Exactly solvable pieces for the spin-3/2 Heisenberg model on the J₁–J₂–J₃ square lattice, J = (1, −1/2, 1/2)

Spins 3/2 sit on the infinite J₁–J₂–J₃ square lattice. Its 2D cell has one site (A), and A(1,0) is A shifted by (1,0) cells. Each cell's six bonds form three symmetry classes:
class 1, J₁ = 1: A–A(1,0), A–A(0,1) (first neighbours, making a connected net)
class 2, J₂ = −1/2: A–A(1,1), A–A(1,−1) (second neighbours, making separate nets)
class 3, J₃ = 1/2: A–A(2,0), A–A(0,2) (third neighbours, making separate nets)
H = Σ J Sᵢ·Sⱼ counts each bond once, with ħ = 1. Bound the ground-state energy per site, e.

Decimal bounds are rounded outwards (lower ones down, upper ones up). Gaps and percentages come from the printed numbers.

Let cₖ be the mean of ⟨S·S⟩ over class k. The classes have 2, 2 and 2 bonds per site, so e = 2c₁ − c₂ + c₃. An operator inequality on a small piece, averaged over its symmetry copies, constrains c₁, c₂ and c₃ in any state. Minimizing e under such constraints gives a lower bound. A piece's sites are numbered as listed, and a sum of spins shares its letter with its quantum number.

Single bonds allow −15/4 ≤ c₁, c₂, c₃ ≤ 9/4, so e ≥ −27/2, with the optimum c = (−15/4, 9/4, −15/4).

Stars.
(a) On the four-arm star {A, A(1,0), A(−1,0), A(0,1), A(0,−1)}, K = S₂+S₃+S₄+S₅ and T = S₁+K give S₁·K = (1/2)T(T+1) − (1/2)K(K+1) − 15/8, with minimum −21/2 at (K, T) = (6, 9/2) (next −9 at (5, 7/2), then −15/2 at (4, 5/2)). Its four bonds of class 1 give 4c₁ ≥ −21/2, which the last optimum's −15 violates.
(b) On the eight-arm star {A, A(1,0), A(−1,0), A(0,1), A(0,−1), A(2,0), A(−2,0), A(0,2), A(0,−2)}, K = S₂+…+S₉ and T = S₁+K give S₁·K = (1/2)T(T+1) − (1/2)K(K+1) − 15/8, with minimum −39/2 at (K, T) = (12, 21/2) (next −18 at (11, 19/2), then −33/2 at (10, 17/2)). Its bonds 1–2, 1–3, 1–4, 1–5 (class 1) and 1–6, 1–7, 1–8, 1–9 (class 3) give 4c₁ + 4c₃ ≥ −39/2, which the last optimum's −30 violates.
By c₂ ≤ 9/4, (a) and (b), e = (−c₂) + (1/4)(4c₁) + (1/4)(4c₁ + 4c₃) ≥ −9/4 − 21/8 − 39/8 = −39/4, now at c = (−21/8, 9/4, −9/4).

Simplices.
(c) On the triangle {A, A(1,0), A(−1,0)}, T = S₁+S₂+S₃ gives S₁·S₂ + S₁·S₃ + S₂·S₃ = (1/2)T(T+1) − 45/8, with minimum −21/4 at T = 1/2 (next −15/4 at 3/2, then −5/4 at 5/2). Its bonds 1–2, 1–3 (class 1) and 2–3 (class 3) give 2c₁ + c₃ ≥ −21/4, which the last optimum's −15/2 violates.
By c₂ ≤ 9/4 and (c), e = (−c₂) + (2c₁ + c₃) ≥ −9/4 − 21/4 = −15/2, now at c = (−21/16, 9/4, −21/8).

Complete multipartite pieces gain nothing, as c = (−21/16, 9/4, −21/8) still satisfies all 23 inequalities kept for these pieces, which aren't listed here.

Pieces with weighted inner bonds.
(d) On the tetrahedron {A, A(2,0), A(1,1), A(1,−1)}, K = S₁+S₂, L = S₃+S₄ and T = K+L give −4K·L + 3S₃·S₄ + 3S₁·S₂ = −2T(T+1) + (7/2)L(L+1) + (7/2)K(K+1) − 45/2, with minimum −45/2 at (K, L, T) = (0, 0, 0) and (3, 3, 6) (next −41/2 at (1, 1, 2) and (2, 2, 4)). Its bonds 1–3, 1–4, 2–3, 2–4 (class 2) and 1–2, 3–4 (class 3), counted with their weights, give −16c₂ + 6c₃ ≥ −45/2, which the last optimum's −207/4 violates.
(e) On the bow tie {A, A(1,0), A(−1,0), A(0,1), A(0,−1)}, K = S₂+S₃, L = S₄+S₅, M = K+L and T = S₁+M give 2S₁·M + S₄·S₅ + S₂·S₃ = T(T+1) − M(M+1) + (1/2)L(L+1) + (1/2)K(K+1) − 45/4, with minimum −33/2 at (K, L, M, T) = (2, 2, 4, 5/2), (2, 3, 5, 7/2) and (3, 3, 6, 9/2) (next −31/2 at (1, 2, 3, 3/2) and (1, 3, 4, 5/2)), up to swapping like groups of sites. Its bonds 1–2, 1–3, 1–4, 1–5 (class 1) and 2–3, 4–5 (class 3), counted with their weights, give 8c₁ + 2c₃ ≥ −33/2, which the last optimum's −63/4 satisfies.
(f) On the four-triangle windmill {A, A(1,0), A(2,0), A(−1,0), A(−2,0), A(0,1), A(0,2), A(0,−1), A(0,−2)}, K = S₂+S₃, L = S₄+S₅, M = S₆+S₇, N = S₈+S₉, P = K+L+M+N and T = S₁+P give 4S₁·P + 3S₈·S₉ + 3S₆·S₇ + 3S₄·S₅ + 3S₂·S₃ = 2T(T+1) − 2P(P+1) + (3/2)N(N+1) + (3/2)M(M+1) + (3/2)L(L+1) + (3/2)K(K+1) − 105/2, with minimum −63 at (K, L, M, N, P, T) = (1, 1, 1, 1, 4, 5/2), (1, 1, 1, 2, 5, 7/2), (1, 1, 2, 2, 6, 9/2), (1, 2, 2, 2, 7, 11/2) and (2, 2, 2, 2, 8, 13/2) (next −60), up to swapping like groups of sites. Its eight class-1 and four class-3 bonds, counted with their weights, give 28c₁ + 16c₃ ≥ −63, which the last optimum's −315/4 violates.
By (d), (e) and (f), e = (1/16)(−16c₂ + 6c₃) + (29/144)(8c₁ + 2c₃) + (1/72)(28c₁ + 16c₃) ≥ −45/32 − 319/96 − 7/8 = −269/48, now at c = (−23/12, 19/16, −7/12).

Trial states give upper bounds.
Put A up, reversing with each step along the first or second axis. Then 2 of 2, 0 of 2 and 0 of 2 bonds are antiparallel, so c = (−9/4, 9/4, 9/4) and e ≤ −9/2 = −4.5.
On each antiparallel bond, with i up and j down, now apply exp(−2iθ SˣᵢSʸⱼ), and write s = sin θ, u = cos θ. These gates commute, and a partner of spin S shortens a site's mean spin by u^(2S). Summing 2S over a site's partners gives m = 12. With g = uᵐ⁻¹, a gated bond's ⟨S·S⟩ is multiplied by gᵢgⱼ + s(gᵢ + gⱼ), and any other's by u^(2S) for each partner that its ends don't share:
  c₁ = −(9/4)u²² − (9/2)su¹¹
  c₂ = (9/4)u¹²
  c₃ = (9/4)u¹⁸
At s = 0.1, c ≈ (−2.4403, 2.1183, 2.0554) and e ≤ −4.9435.
Or isolate the tetrahedron {A, A(1,1), A(1,0), A(0,1)}, repeated by (2,0) and (0,2). Rotation-averaged ground states make all other bonds vanish. On {A, A(1,1), A(1,0), A(0,1)}, K = S₁+S₂, L = S₃+S₄ and T = K+L give K·L − (1/2)S₃·S₄ − (1/2)S₁·S₂ = (1/2)T(T+1) − (3/4)L(L+1) − (3/4)K(K+1) + 15/4, with minimum −57/4 at (K, L, T) = (3, 3, 0). So e ≤ (−57/4)/4 = −57/16 = −3.5625.

Each row keeps the pieces above it, except in the last column. Gaps run from the exact fractions above to the −4.9435 of the gated state, relative to its magnitude.
pieces added | inequalities kept for these pieces (the strongest for each left side) | e ≥ | gap | e ≥ from these and single bonds
single bonds | 6 | −13.5000 | 173% | −13.5000
stars | 22 | −9.7500 | 97% | −9.7500
simplices | 5 | −7.5000 | 52% | −7.5000
complete multipartite pieces | 23 | −7.5000 | 52% | −10.6072
pieces with weighted inner bonds | 1643 | −5.6042 | 13% | −5.6042
The last column also rests on:
  4c₃ ≥ −12, from equal weights on the square {A, A(2,2), A(2,0), A(0,2)} (opposite corners first)
  7c₁ + 4c₂ + 2c₃ ≥ −63/4, from equal weights on the complete multipartite graph of 1 + 1 + 2 + 2 sites {A, A(0,1), A(1,0), A(−1,1), A(−1,0), A(1,1)}
  for complete multipartite pieces, e = (15/7)(−c₂) + (3/28)(4c₃) + (2/7)(7c₁ + 4c₂ + 2c₃) ≥ −135/28 − 9/7 − 9/2 = −297/28
Of the inequalities kept in all rows together, 1685 aren't printed above, as no bound in the table needs them.

So −5.6042 ≤ e ≤ −4.9435. The gated state leaves slack 0.9396 in (d), 1.0884 in (e) and 27.5580 in (f). Multiplied by 1/16, 29/144 and 1/72, that is 9%, 33% and 58% of the gap of 0.6607. With e ≤ −4.9435, single bonds and the lettered inequalities force −2.625 ≤ c₁ ≤ −1.187; c₂ ≥ 0.526; c₃ ≥ −1.860.

Varying J₂ alone needs no new inequality. The bound is then a broken line:
J₂ | optimal c | e ≥
−2 to −2/3 | (−21/8, 9/4, 9/4) | −3 + (9/2)J₂
−2/3 to 0 | (−23/12, 19/16, −7/12) | −53/12 + (19/8)J₂